LiH³⁺ at a bond length of 1.5 in a trap, lowest π state: finding a lower bound with a short, complete proof

An electron moves around two fixed nuclei on the z axis: A, of charge 3, at z = −0.75, and B, of charge 1, at z = 0.75. Its distances are a from A, b from B and r from the origin. A harmonic trap of frequency 0.8 is centred on the origin. E is the lowest level with angular momentum 1 about the z axis. In atomic units, without the constant Coulomb energy between A and B,
  H = −∇²/2 + V, with V = −3/a − 1/b + 8r²/25.
A large variational calculation gives a computed E, which guides the searches but is not used in the proofs. The task is to prove a lower bound without a basis set, and to find an upper bound.

Use the prolate spheroidal coordinates λ = 2(a + b)/3 and μ = 2(a − b)/3, and let p = λ² − μ², so that λ ≥ 1, −1 ≤ μ ≤ 1 and V = 9(−1 + λ² + μ²)/50 − 16λ/(3p) + 8μ/(3p). The lowest state is unique and has no nodes beyond those that its symmetry forces, so it is χ times a function of λ and μ, where χ = x + iy. As ∇²χ = 0, ∇²(χf) = χΔf, where Δf = ∇²f + 2∇χ·∇f/χ. Then
  |∇λ|² = 16(λ² − 1)/(9p), |∇μ|² = 16(1 − μ²)/(9p), ∇λ·∇μ = 0, Δλ = 64λ/(9p), Δμ = −64μ/(9p).

The local energy of φ = χ exp(−S) is
  W = Hφ/φ = V + ΔS/2 − |∇S|²/2.
For any state ψ of this form, integration by parts gives ⟨ψ|H − W|ψ⟩ = ∫|∇ψ − ψ∇φ/φ|²/2 ≥ 0, so E ≥ inf W (Barta's inequality). Here S must be finite inside the region. It may have cusps, but no kink across a surface, which would add a delta function to W. To be checked by hand, the proof must be short, so allow at most 25 terms in the numerator of W minus a constant, as one fraction in λ and μ. Limits are for ε → 0⁺. Proved bounds are rounded outwards.

A beam search adds simple terms to S one at a time, within that limit, with constants sized from the variational calculation. At each step it keeps up to three forms of S, judged by their gap to the computed E and the length of the numerator, and in all it tries about 120. The steps below retrace the start of the winning form, and show in hindsight that all but the last fall short of the final bound. Each new term is compared with others that are picked afterwards, from those that do clearly worse, or from the best few of those that are too long for the search.

Start with S = αλ + βμ, for which
  W = −8α²(λ² − 1)/(9p) − 8β²(1 − μ²)/(9p) + 9(−1 + λ² + μ²)/50 + 16(2α − 3)λ/(9p) + 8(3 − 4β)μ/(9p).
A search over simple configurations finds a few that bound inf W from above.
  At λ = 1.5, μ = −1 (on the axis, 0.38 from A), W is W₁ = −8α²/9 + 64α/15 + 128β/45 − 4877/600.
  At λ = 2, μ = 1 (on the axis, 0.75 from B), W is W₂ = −8α²/9 + 64α/27 − 32β/27 − 146/75.
So inf W ≤ 5W₁/17 + 12W₂/17 = −8α²/9 + 448α/153 − 38401/10200, which is concave. Whatever the coefficients, that is at most −1.35.

Some candidates for a term γf, with all the coefficients optimized (computed):
  f | terms in the numerator | best γ | inf W
  ln(λ² + μ²) | 23 | −0.22 | −1.21
  μ²/(0.5 + μ²) | 27 | −0.15 | −1.30
  λμ | 9 | no gain (meaning under about 1% of what is left to gain)
  ln(λ) | 9 | −0.45 | −1.30
  μ/(3 + λ) | 24 | no gain
  λμ² | 12 | −0.041 | −1.18
  μ⁶ | 12 | −0.046 | −1.24
The winning form has f = λμ², for which Δf = 32(λ − 3λμ²)/(9p), so that S = αλ + βμ + γλμ².
The winning form has three more terms, ln(λ), 1/λ² and μ²/λ, which raise inf W to about −1.011 (computed). But no short proof is found beyond this step, so stop here.
This step's optimum has α ≈ 1.61, β ≈ 0.750 and γ ≈ −0.0412. To leave room to round the coefficients, aim for E ≥ −1.2. No short proof of that is found, so settle for E ≥ −1.26. The best bound proved along the way is E ≥ −1.13, with S = 11λ/6 + 3μ/4 − λμ²/24 − 3 ln(λ)/8, but its proof is not short enough to check by hand.

Round the coefficients to fractions one at a time, optimizing the rest again. Repeat with larger denominators, and keep the shortest proof found. With S = 42λ/25 + 19μ/25 − λμ²/25,
  ∂S/∂λ = 42/25 − μ²/25
  ∂S/∂μ = 19/25 − 2λμ/25
  ΔS = 32(83λ − 38μ + 3λμ²)/(225p)
Multiply W + 1.26 by D = 11250(λ² − μ²), which is positive, one part at a time:
  D(V + 1.26) = −60000λ + 30000μ + 12150λ² − 12150μ² + 2025λ⁴ − 2025μ⁴
  DΔS/2 = 66400λ − 30400μ + 2400λμ²
  D|∇S|²/2 = 16(42 − μ²)²(λ² − 1) + 16(1 − μ²)(19 − 2λμ)²
    = −22448 + 28224λ² − 1216λμ − 4432μ² − 1280λ²μ² + 1216λμ³ − 16μ⁴ − 48λ²μ⁴
  N = D(W + 1.26) = 22448 + 6400λ − 400μ − 16074λ² + 1216λμ − 7718μ² + 2400λμ² + 2025λ⁴ + 1280λ²μ² − 1216λμ³ − 2009μ⁴ + 48λ²μ⁴
Put λ = 1 + w and μ = 2v − 1, with 0 ≤ v ≤ 1 and w ≥ 0. Then
  N = 9200 + 26176v − 12592w − 48624v² − 25472vw − 2596w² + 53024v³ + 36736v²w − 5504vw² + 8100w³ − 31376v⁴ − 12800v³w + 6272v²w² + 2025w⁴ + 1536v⁴w − 1536v³w² + 768v⁴w²
Rounding each coefficient down gives N ≥ 2Q, where
  Q = 4600 + 13050v − 6300w − 24350v² − 12750vw − 1300w² + 26500v³ + 18350v²w − 2755vw² + 4050w³ − 15700v⁴ − 6400v³w + 3135v²w² + 1010w⁴ + 765v⁴w − 770v³w² + 384v⁴w²
    Its terms come closest to cancelling near v = 1, w = 0.75, so try simple squares, including some that are small there, and choose among them by linear programming:
    = 6v(1 − v)(1 − w)²(1400 + 437w) + 1428w(1 − v)²(w − v)² + 4(1 − w)²(505 + 1668w + 1071vw)/3 + 3256(1 − v²)(1 − w)² + 1010(2 − 3w²)²/9 + (2 − 3w)²(499 + 2826v² + 3186v³)/9 + v²(1 − v)(11050v + 663vw + 670w²) + (1 − v)³(13950v + 199w² + 1194w³ + 375v²w²)/3 + 84v³ + 41v³w + 15v²w² + 34v³w²/3 + 9v⁴w² + 398v³w³ + 125v⁵w²
In the final forms, every term is a product of squares and of factors that are nonnegative in the allowed ranges, so W ≥ −1.26 everywhere, and E ≥ −1.26.

For an upper bound, try ψ = χP exp(−S), with S = αλ and P a polynomial. With the parameters optimized (computed), a constant polynomial gives −0.790.
For one more term in it, 11 candidates are tried. The best, and a few of those that do clearly worse, would give:
  λ²μ²: −0.790
  μ: −0.930
  μ⁴: −0.791
Keep μ.
The other 10 are tried for the next term, and are listed in the same way:
  λ³: −0.942
  μ²: −0.944
  μ³: −0.930
  λ²: −0.940
Keep μ².

Take S = 7λ/4 and P = 4 − 3μ + μ². By the variational principle E ≤ ⟨WP² + |∇P|²/2⟩/⟨P²⟩, where ⟨X⟩ is the mean of X with weight |χ|² exp(−2S). Here
  W = V + ΔS/2 − |∇S|²/2 = 49/(18p) − 9/50 + 8λ/(9p) + 8μ/(3p) − 49λ²/(18p) + 9λ²/50 + 9μ²/50
  P² = 16 − 24μ + 17μ² − 6μ³ + μ⁴
  |∇P|²/2 = 8(9 − 12μ − 5μ² + 12μ³ − 4μ⁴)/(9p)
The volume element times |χ|² is proportional to (1 − μ²)(λ² − 1)(λ² − μ²), with μ from −1 to 1 and λ from 1 to ∞. Every integrand is then a polynomial times exp(−kλ), and the integrals Aₙ of λⁿ exp(−kλ) obey Aₙ = A₀ + nAₙ₋₁/k.
With the exact means, ⟨P²⟩ ≈ 19.18 and ⟨WP² + |∇P|²/2⟩ ≈ −18.08, which proves E ≤ −0.942.

Together, −1.26 ≤ E ≤ −0.942, a window of 0.318.